Beyond T2 with three-electron density matrices: triacetylene (C₆H₂) with C2–C3 at 2.3 Å, (8e, 8o)

The model geometry is linear, with these bond lengths in Å: C1–C2, C5–C6 1.21; C2–C3, C4–C5 1.35; C3–C4 1.22; C1–H1, C6–H2 1.05. From there C2–C3 is set to 2.3 Å, the pieces moving rigidly. H is the Coulomb Hamiltonian of 8 electrons in the 8 natural orbitals of a ¹A₁ CASSCF/6-31G solution, with 15 inner orbitals (11 a₁, 2 b₁, 2 b₂) kept full. This finite model is defined by its integrals in double precision, and its lower bounds say nothing about the continuum.

Orbitals (C2v labels; main atomic weights):
1 (a₁): σ(C1–C2); C2 2s 33%, C1 2p 31%, C1 2s 19%
2 (b₁), 3 (b₂): π(C1–C2); C2 2p 50%, C1 2p 50%
4 (a₁): σ(C2–C3); C2/C3 2s 36%, C3 2p 33%, C2 2p 30%
5 (a₁): σ*(C2–C3); C2/C3 2p 53%, C2 2s 24%
6 (b₁), 7 (b₂): π*(C1–C2); C1 2p 50%, C2 2p 49%
8 (a₁): σ*(C1–C2); C1 2s 39%, C2 2p 25%, C2 2s 21%

The determinant Φ with occupations |22220000⟩ lies at −227.8720 hartree. E is H's lowest singlet eigenvalue, in millihartree (mEh) from there, and −E will be called the correlation energy. How much of the gap that the two-electron conditions leave do the four three-electron conditions close, and which of them matter?

Energy bounds are rounded outwards (lower ones down, upper ones up). The gaps and percentages that follow come from the printed numbers, except the last sentence's shares, which are rounded to add up to 100%.

⟨H⟩ is linear in the one- and two-electron density matrices (the moments), so its minimum under conditions that every state obeys is a lower bound, here certified in interval arithmetic. The minimizing moments are called the optimum. With annihilators a, occupations n = a†a and their total N, ⟨B†B⟩ ≥ 0 for any linear combination B of monomials aa (D), a†a† (Q) or a†a (G). For aaa (T1) or a†aa (T2), the three-electron terms cancel in ⟨B†B + BB†⟩ ≥ 0. The moments are spin-invariant, and obey the sum rules ⟨X(N − 8)⟩ = ⟨XS_z⟩ = 0 for X = 1 or a†a.

Full CI (492 ¹A₁ functions) gives a state Ψ with the leading weights |22220000⟩ 0.826, |22202000⟩ 0.082, |21120110⟩ 0.018, |20220200⟩ 0.016, |22020020⟩ 0.016, |21211100⟩ 0.0067. Ψ proves E ≤ −185.2503 and is numerically exact, so a lower bound's gap to that is its own slack. With two-electron moments alone:
conditions | E ≥ | gap | gap over −E | seconds
DQG | −206.9 | 21.6497 | 12% | 0.2
DQG+T1 | −193.80 | 8.5497 | 4.6% | 0.4
DQG+T1+T2 | −186.701 | 1.4507 | 0.78% | 2.9

T1 and T2 each ask only that a sum of two squares be positive. With three-electron moments as further unknowns, each square can be held positive alone: ⟨B†B⟩ ≥ 0 for B of type aaa (D3) and a†a†a† (Q3), which add up to T1, and a†aa (E3) and a†a†a (F3), which add up to T2. The sum rules, now also with X = a†a†aa, tie the 56 electron triples to the 28 pairs. The unknowns grow from 352 to 4,488, and the new conditions are matrices of these sizes, by spatial symmetry.
operators | a₁ | a₂ | b₁ | b₂
D3, Q3, spin 1/2 | 52 | 32 | 42 | 42
D3, Q3, spin 3/2 | 12 | 16 | 14 | 14
E3, F3, spin 1/2 | 160 | 96 | 128 | 128
E3, F3, spin 3/2 | 64 | 48 | 56 | 56

Each line below adds some of them to DQG+T1+T2. An eigenvalue is the least value of a condition's mean square over B with coefficients of norm 1, and the last column has those below −10⁻⁵ of the conditions left out, at the optimum found. That optimum is uncertified. Its three-electron moments do not enter ⟨H⟩ and need not be unique, so one violated inequality can sometimes be mended at no cost, even where the whole condition cannot.
added | E ≥ | gap over −E | share of the DQG+T1+T2 gap closed | seconds | eigenvalues
D3 and Q3 | −186.696 | 0.78% | 0.3% | 77 | E3 −0.0070, F3 −0.0070
E3 | −185.720 | 0.25% | 68% | 78 | D3 −0.00006, Q3 −0.00066, F3 −0.0014
F3 | −185.756 | 0.27% | 65% | 109 | D3 −0.0011, Q3 −0.00003, E3 −0.0020
E3 and F3 | −185.4177 | 0.090% | 88% | 88 | D3 −0.00005, Q3 −0.00002
all four | −185.4146 | 0.089% | 89% | 87 | –

With D3 and Q3, the optimum violates F3, for example on orbitals 1 [σ(C1–C2)], 2 [π(C1–C2)] and 4 [σ(C2–C3)]. Take B₁ = a†₁↑a†₂↑a₄↓ and B₂ = a†₂↑a†₄↑a₄↓.
rounded mean of | Ψ | optimum
B₁†B₁ = (1−n₁↑)(1−n₂↑)n₄↓ = n₄↓ − n₁↑n₄↓ − n₂↑n₄↓ + n₁↑n₂↑n₄↓ | 0.00079 | 0.00054
B₂†B₂ = (1−n₂↑)(1−n₄↑)n₄↓ | 0.00048 | −0.00006
B₁†B₂ = (1−n₂↑)n₄↓a†₄↑a₁↑ | 0.00023 | 0.00054
The last column's −0.00006 for B₂ is already impossible, and the cross term makes it worse. For B = B₁ − B₂, ⟨B†B⟩ = 0.00054 − 0.00006 − 2×0.00054 = −0.00060, against 0.00081 in Ψ. T2 lets this pass, because the optimum's ⟨BB†⟩ is about 0.10, which makes up for it. Imposing this 2×2 block alone gains next to nothing.

With E3, the optimum violates F3, for example on orbitals 1 [σ(C1–C2)], 2, 3 [π(C1–C2)], 6, 7 [π*(C1–C2)] and 8 [σ*(C1–C2)]. Take B₁ = a†₂↑a†₈↑a₇↓, B₂ = a†₃↑a†₈↑a₆↓, B₃ = a†₁↑a†₃↑a₂↓ and B₄ = a†₁↑a†₂↑a₃↓.
rounded mean of | Ψ | optimum
B₁†B₁ = (1−n₂↑)n₇↓(1−n₈↑) = n₇↓ − n₂↑n₇↓ − n₇↓n₈↑ + n₂↑n₇↓n₈↑ | 0.00884 | 0.00901
B₂†B₂ = (1−n₃↑)n₆↓(1−n₈↑) | 0.00884 | 0.00901
B₃†B₃ = (1−n₁↑)n₂↓(1−n₃↑) | 0.00055 | 0.00044
B₄†B₄ = (1−n₁↑)(1−n₂↑)n₃↓ | 0.00055 | 0.00044
B₁†B₂ = −(1−n₈↑)a†₃↑a†₇↓a₆↓a₂↑ | 0.00228 | 0.00233
B₁†B₃ = a†₇↓a₈↑a₂↑a†₁↑a†₃↑a₂↓ = −a†₁↑a†₃↑a†₇↓a₈↑a₂↓a₂↑ | −0.00023 | −0.00024
B₁†B₄ = −(1−n₂↑)a†₁↑a†₇↓a₈↑a₃↓ | −0.00180 | −0.00184
B₂†B₃ = −(1−n₃↑)a†₁↑a†₆↓a₈↑a₂↓ | −0.00180 | −0.00184
B₂†B₄ = a†₆↓a₈↑a₃↑a†₁↑a†₂↑a₃↓ = −a†₁↑a†₂↑a†₆↓a₈↑a₃↓a₃↑ | −0.00023 | −0.00024
B₃†B₄ = −(1−n₁↑)a†₂↑a†₂↓a₃↓a₃↑ | −0.00003 | 0.00014
For B = B₁ − B₂ − 4B₃ + 4B₄, the last column gives ⟨B†B⟩ = 0.00901 + 0.00901 + 16×0.00044 + 16×0.00044 − 2×0.00233 + 8×0.00024 − 8×0.00184 − 8×0.00184 + 8×0.00024 − 32×0.00014 = −0.00264, against 0.00656 in Ψ. T2 lets this pass, because the optimum's ⟨BB†⟩ is about 0.88, which makes up for it. Imposing this 4×4 block alone gains next to nothing.

With F3, the optimum violates E3, for example on orbitals 1 [σ(C1–C2)], 4 [σ(C2–C3)], 5 [σ*(C2–C3)] and 8 [σ*(C1–C2)]. Take B₁ = a†₄↓a₅↑a₁↑, B₂ = a†₈↓a₈↑a₅↑ and B₃ = a†₅↓a₈↑a₅↑.
rounded mean of | Ψ | optimum
B₁†B₁ = n₁↑(1−n₄↓)n₅↑ = n₁↑n₅↑ − n₁↑n₄↓n₅↑ | 0.09290 | 0.09314
B₂†B₂ = n₅↑n₈↑(1−n₈↓) | 0.00065 | 0.00055
B₃†B₃ = n₅↑(1−n₅↓)n₈↑ | 0.00016 | 0.00007
B₁†B₂ = −n₅↑a†₁↑a†₈↓a₈↑a₄↓ | −0.00012 | −0.00014
B₁†B₃ = −n₅↑a†₁↑a†₅↓a₈↑a₄↓ | 0.00277 | 0.00282
B₂†B₃ = −n₅↑n₈↑a†₅↓a₈↓ | 0.00004 | 0.00015
For B = B₁ + 6B₂ − 22B₃, the last column gives ⟨B†B⟩ = 0.09314 + 36×0.00055 + 484×0.00007 − 12×0.00014 − 44×0.00282 − 264×0.00015 = −0.01854, against 0.05986 in Ψ. T2 lets this pass, because the optimum's ⟨BB†⟩ is about 4.2, which makes up for it. Imposing this 3×3 block alone gains next to nothing.

The optima can be compared with Ψ. In this selection, n with no arrow counts both spins, and S is an orbital's spin.
rounded mean of | Ψ | all four | DQG+T1+T2 | DQG
n₁ | 1.980 | 1.980 | 1.979 | 1.975
n₂, n₃ | 1.923 | 1.922 | 1.920 | 1.888
n₄ | 1.805 | 1.804 | 1.803 | 1.792
n₅ | 0.201 | 0.201 | 0.202 | 0.255
n₆, n₇ | 0.076 | 0.077 | 0.079 | 0.090
n₈ | 0.017 | 0.017 | 0.017 | 0.022
a†₅↑a†₅↓a₄↓a₄↑ | −0.281 | −0.281 | −0.281 | −0.281
a†₆↑a†₆↓a₂↓a₂↑ | −0.136 | −0.136 | −0.137 | −0.144
a†₈↑a†₈↓a₁↓a₁↑ | −0.038 | −0.039 | −0.039 | −0.057
S₂·S₆ | −0.013 | −0.013 | −0.013 | −0.011
S₂·S₃ | −0.009 | −0.009 | −0.010 | −0.018

So −185.4146 ≤ E ≤ −185.2503. The three-electron conditions divide the gap by about 1.4507/0.1643 = 8.8, for 30 times the run time. What is left is the sum of the certificate's squares in Ψ. In the one found, before rounding, F3 holds 54%, E3 holds 42%, Q3 holds 3% and the others 1%.